Delsarte–Yudin bounds for 21 particles on the sphere S¹⁸ with the Riesz repulsion 1/r⁵

N = 21 classical particles lie on the unit sphere in ℝ¹⁹, and r is the chord between two. The energy E sums 1/r⁵ over all 210 pairs, and E₀ is its minimum.

Bounds are rounded outwards (lower ones down, upper ones up). Gaps come from the printed bounds.

With t = x·y = 1 − r²/2, a pair has f(t) = 1/(2 − 2t)^(5/2). The zonal polynomials of S¹⁸ are P₁ = t, P₂ = (19t² − 1)/18, P₃ = (7t³ − t)/6, P₄ = (161t⁴ − 42t² + 1)/120, … By the addition theorem, each structure factor S_k = 1 + (2/21) Σ_pairs P_k(t) is a sum of squares. For h = Σ c_k P_k,
E = 220.5 c₀ − 10.5 h(1) + Σ_pairs (f − h) + 10.5 Σ_(k≥1) c_k S_k,
so E₀ ≥ 220.5 c₀ − 10.5 h(1) if h ≤ f and c₁, c₂, … ≥ 0.

Where should h touch f? The uniform moments are ⟨t^j⟩ = 0, 1/19, 0, … If S₁ to S_m vanished, a particle's 20 partners would have Σ t^j = 21⟨t^j⟩ − 1 = −1, 2/19, −1, … up to j = m. Rule m, the Gauss or Radau quadrature for these sums, puts w partners at each root t of a polynomial. As f's derivatives are nonnegative, its Hermite interpolant there is an h ≤ f. Each has c_k ≥ 0, and proves E₀ ≥ 10.5 Σ w f. The last column is the rule's own 1 + Σ w P_(m+1)(t), which no real configuration can make negative. All entries are calculated from the unrounded t and w.
m | polynomial | t (w) | f(t) | lower bound | S_(m+1)
1 | 20t + 1 | −1/20 (20) | 0.1565 | 32.860 | −0.058
2 | (t + 1)(361t + 17) | −1 (0.06), −0.047 (19.94) | 0.03125, 0.1576 | 33.007 | 1.1
At m = 3, 19t² + 342t + 17 has a root outside (−1, 1). Rule 2 has S₄ = 1.2, S₅ = 0.90, S₆ = 1.0, S₇ = 0.95, S₈ = 1.1, and nothing negative up to k = 14, so by duality those degrees add nothing.

For an explicit h of degree 2, round the nodes to −1, −0.05, −0.05 (doubled where h is tangent). Calculated unrounded and shown to 5 decimals, f's divided differences are
order 0: 0.03125, 0.15648, 0.15648
order 1: 0.13182, 0.37257
order 2: 0.25342
h = 0.03125 + 0.13182(t + 1) + 0.25342(t + 1)(t + 0.05)
= 0.17574 + 0.39791t + 0.25342t²
= 0.18908 + 0.39791 P₁ + 0.24008 P₂.
Here f − h = (t + 1)(t + 0.05)² f⁽³⁾(ξ)/6 ≥ 0, h(1) = 0.8271 and E₀ ≥ 33.00.

The best of 1000 numerical descents has, numerically, 2 kinds of site (19 + 2). Its pairs lie at t = −1 (×1), −1/18 (×171), 0 (×38), where f = 0.03125, 0.1544, 0.1768. Its verified energy gives 33.007 ≤ E₀ ≤ 33.156. Random positions average 49.77, so the correlation energy (the amount that the upper bound saves) is 16.61. Relative to the correlation energy, the gap is 1.8% at degree 1 and 0.90% at 2.

Of the remaining gap of 0.149, Σ (f − h) supplies 26.9% (all shares are uncertified, and from unrounded values). Here the trial's pairs are assigned to the relaxed optimum's nearest shell in t:
r | partners, relaxed | partners, trial | share of gap
1.447 | 19.9 | 19.9 | 26.9%
2.000 | 0.061 | 0.1 | under 0.1%
The S_k supply 73.1%. Forbidding P_k at degree 2 adds the last column to the relative gap. A 0 means zero within the solvers' tolerance.
k | c_k | relaxed S_k | trial S_k | share of gap | loss
1 | 0.400 | 0 | 0 | 0% | 159%
2 | 0.242 | 0 | 0.042 | 73.1% | 0.89%

No slack term can exceed the gap, so a ground state has every r ≥ 1.15 (by interval bounds on the last f − h; the trial's least is 1.414) and S₁ ≤ 0.149/(10.5c₁) ≤ 0.036, or |Σx| ≤ 0.87.